The mean repulsion in the lowest ⁵D level of Fe²²⁺, from bounds on energies

Fe²²⁺ has four electrons around a clamped point nucleus of charge Z = 26. In the continuum, H = Σᵢ(pᵢ²/2 − 26/rᵢ) + Σᵢ<ⱼ 1/rᵢⱼ hartree. The sector ⁵D has spin 2, L = 2 and even parity, with multiplets at E₁ ≤ E₂ ≤ …. Enclose the mean of A = Σᵢ<ⱼ 1/rᵢⱼ in the exact state at E₁.

Bounds are rounded outwards (lower ones down, upper ones up), with the last percentage rounded down. Widths and that percentage come from the printed numbers.

Let E(s) be the lowest ⁵D level of H + sA. Using the exact state as a trial function for it gives E(s) ≤ E₁ + s⟨A⟩. So an upper bound on E₁ and a lower bound on E(s) confine ⟨A⟩, from below if s > 0 and from above if s < 0. With 320 Gaussians exp(−Σ aᵢⱼ rᵢ·rⱼ) times (uₓ + iu_y)(vₓ + iv_y), with u and v linear in the rᵢ, projected on ⁵D, E₁ ≤ −523.7213. That state has ⟨A⟩ = 20.305, which isn't a bound. A separate calculation gives E₁ ≥ −523.750 and E₂ ≥ −521.205.

The free step is s = −1, where the sector begins with 1s2s2p3p and 1s2p²3d at −544.556. It gives ⟨A⟩ ≤ 20.835. For comparison, unscreened orbitals (99.0% 1s2s2p3p and 1.0% 1s2p²3d) have 0.8215Z = 21.359.

Smaller steps need Temple's inequality, and so a lower bound ρ on the second level of H + sA. For s > 0, A ≥ 0 lets ρ stay at −521.205. For s < 0, H + sA = (1 − |s|)H + |s|(H − A), so ρ = −521.205(1 − |s|) − 544.556|s| will do. We reoptimize the Gaussians for each s, and use the form of the inequality that weights the residual by inverse kinetic energy, in ball arithmetic. The sixth column is the width of E(s)'s enclosure divided by the size of s.
s | ρ | E(s) ≤ | E(s) ≥ | ⟨A⟩ | width per step | seconds
−0.05 | −522.373 | −524.7379 | −524.8058 | ≤ 21.69 | 1.4 | 340
−0.02 | −521.673 | −524.1276 | −524.1934 | ≤ 23.61 | 3.3 | 310
−0.005 | −521.322 | −523.8229 | −523.8877 | ≤ 33.3 | 13 | 330
0.005 | −521.205 | −523.6198 | −523.6871 | ≥ 6.8 | 13 | 320
0.02 | −521.205 | −523.3154 | −523.3931 | ≥ 16.41 | 3.9 | 350
0.05 | −521.205 | −522.7074 | −522.8184 | ≥ 18.05 | 2.2 | 320

The best steps are 0.05 and −1, so 18.05 ≤ ⟨A⟩ ≤ 20.835, a width of 14% of 20.305. At s = 0 the same inequality gives E₁ ≥ −523.7895, a width of only 0.068.

With −523.750 ≤ E₁ ≤ −523.7213, the virial theorem 2E₁ = ⟨A⟩ − 26⟨Σ1/rᵢ⟩ puts ⟨Σ1/rᵢ⟩ in [40.98, 41.09], against 41.89 without repulsion. By Jensen's inequality the mean distance between two electrons is at least 6/20.835 ≥ 0.287, and the trial state's is 0.418. The unscreened 21.359 is at least 2.5% too high.